Magnetization steps of spins 3/2 on a ring of 11 with one edge capped

All 12 sites have spin s = 3/2. H = Σ J Sᵢ·Sⱼ over 13 bonds:
J = 1 on 1–2, 1–11, 1–12, 2–3, 2–12, 3–4, 4–5, 5–6, 6–7, 7–8, 8–9, 9–10, 10–11
Bound the lowest energy E(S) of each total spin. With M the total Sᶻ, which M are provably the ground state's in H − hM?

Bounds on E(S) are rounded outwards (lower ones down, upper ones up), and the largest ε is rounded up. Gaps, steps and percentages come from the printed numbers.

The polarized state has E(18) = 13×2.25 = 29.25. A magnon Σ uᵢS⁻ᵢ lowers this by ε if εuᵢ = Σⱼ J sⱼ(uᵢ − uⱼ). Here Σⱼ J sⱼ is 4.5 on {1,2} and 3 on {3…12}, which leads to ε(ε − 3/2)(ε − 3)(ε − 9/2)(ε − 6)(ε² − 6ε + 9/4)(ε⁵ − 18ε⁴ + 117ε³ − (1323/4)ε² + (6075/16)ε − 243/2) = 0. The largest ε is just under 6.7484. With each spin split into 2s spins 1/2, magnons are bosons whose hard cores and SᶻSᶻ repulsion (J > 0) only raise the energy, so E(18 − k) ≥ 29.25 − 6.7484k, and ε is the saturation field.

For S = 5, split H − 2M into solvable pieces, whose minima add up to a lower bound. S(A) sums the spins on the sites A, and a ⊗ b → c gives the sizes of two spins and of their sum. M′ is a piece's own M:
  S₁·S₁₁ − M′ is least at 3/2 ⊗ 3/2 → 0: −3.75 − 1×0 = −3.75; likewise S₂·S₃
  S₃·S₄ − M′ is least at 3/2 ⊗ 3/2 → 0: −3.75 − 1×0 = −3.75; likewise S₁₀·S₁₁
  S₄·S₅ − M′ is least at 3/2 ⊗ 3/2 → 0: −3.75 − 1×0 = −3.75; likewise S₉·S₁₀
  S₅·S₆ − M′ is least at 3/2 ⊗ 3/2 → 0: −3.75 − 1×0 = −3.75; likewise S₈·S₉
  S₆·S₇ − M′ is least at 3/2 ⊗ 3/2 → 0: −3.75 − 1×0 = −3.75; likewise S₇·S₈
  0.5 S(1,2,12)² − M′ is least at spin 1/2: 0.5×0.75 − 1×(1/2) = −0.125
The pieces' fields total 2×1 = 2 on 1…11; 1 on 12. The field missing on single spins costs at most 1×(3/2) = 1.5. Subtract the squares' s(s+1) terms, 5.625. The sum is −2×3.75 − 2×3.75 − 2×3.75 − 2×3.75 − 2×3.75 − 0.125 − 1.5 − 5.625 = −44.75, so at M = S, E(S) ≥ −44.75 + 2S.

A moment bound minimizes ⟨H⟩ requiring only ⟨O†O⟩ ≥ 0 for spin polynomials O of a given degree, and that S² acts as S(S+1) in the moments used. From degree 2 it also uses two facts about a sector's lowest state: ⟨[H, Sᵢ·Sⱼ×Sₖ]⟩ = 0, and ⟨[O, [H, O]]⟩ ≥ 0 for O = Σ c Sᵢ·Sⱼ. At S = 5 the sizes are 36 (<0.1 s) and 1167 (2 s) moments. Certified bounds on E(S), with the pieces retuned for each S:
S | multiplets | magnons ≥ | pieces ≥ | degree 1 ≥ | degree 2 ≥ | trial ≤
17 | 11 | 22.501 | 21.750 | 8.076 | 22.386 | 22.502
16 | 66 | 15.753 | 15.250 | 2.297 | 16.121 | 16.535
15 | 286 | 9.004 | 9.250 | −3.124 | 10.250 | 10.855
14 | 989 | 2.256 | 3.250 | −8.190 | 4.750 | 5.525
13 | 2871 | −4.492 | −2.750 | −12.900 | −0.381 | 0.520
12 | 7216 | −11.241 | −8.289 | −17.255 | −5.145 | −4.179
11 | 16,016 | −17.989 | −13.036 | −21.256 | −9.543 | −8.511
10 | 31,812 | −24.738 | −17.250 | −24.904 | −13.574 | −12.484
9 | 57,068 | −31.486 | −21.250 | −28.200 | −17.238 | −16.137
8 | 93,016 | −38.234 | −25.250 | −31.147 | −20.532 | −19.432
7 | 138,216 | −44.983 | −29.250 | −33.745 | −23.454 | −22.358
6 | 187,396 | −51.731 | −32.350 | −35.999 | −26.000 | −24.940
5 | 231,308 | −58.480 | −34.750 | −37.911 | −28.164 | −27.194
4 | 258,192 | −65.228 | −35.250 | −39.488 | −29.940 | −29.084
3 | 256,816 | −71.976 | −35.250 | −40.735 | −31.323 | −30.613
2 | 220,286 | −78.725 | −35.250 | −41.661 | −32.321 | −31.768
1 | 149,226 | −85.473 | −35.250 | −42.272 | −32.951 | −32.533
0 | 52,844 | −92.222 | −35.250 | −41.969 | −33.050 | −32.699

Relative to the spectrum's width, about 29.25 + 32.699 = 61.949, the worst gaps to the trial energies are 96.1% for magnons (at S = 0), 12% for pieces (at S = 5), 23% for degree 1 (at S = 17) and 1.8% for degree 2 (at S = 9).

M = S is lowest wherever its trial energy − hS is below the lower bound − hS′ of every other spin S′. That proves these steps below saturation:
  M = 17 between h = 22.502 − 16.121 = 6.381 and 29.25 − 22.502 = 6.748
This, at 17/18 of the full M, spans 5.4% of the saturation field. The table leaves M = 0, 1, 2, 3, 4, 5, 6, 7, 8, 9, 10, 11, 12, 13, 14, 15 and 16 undecided.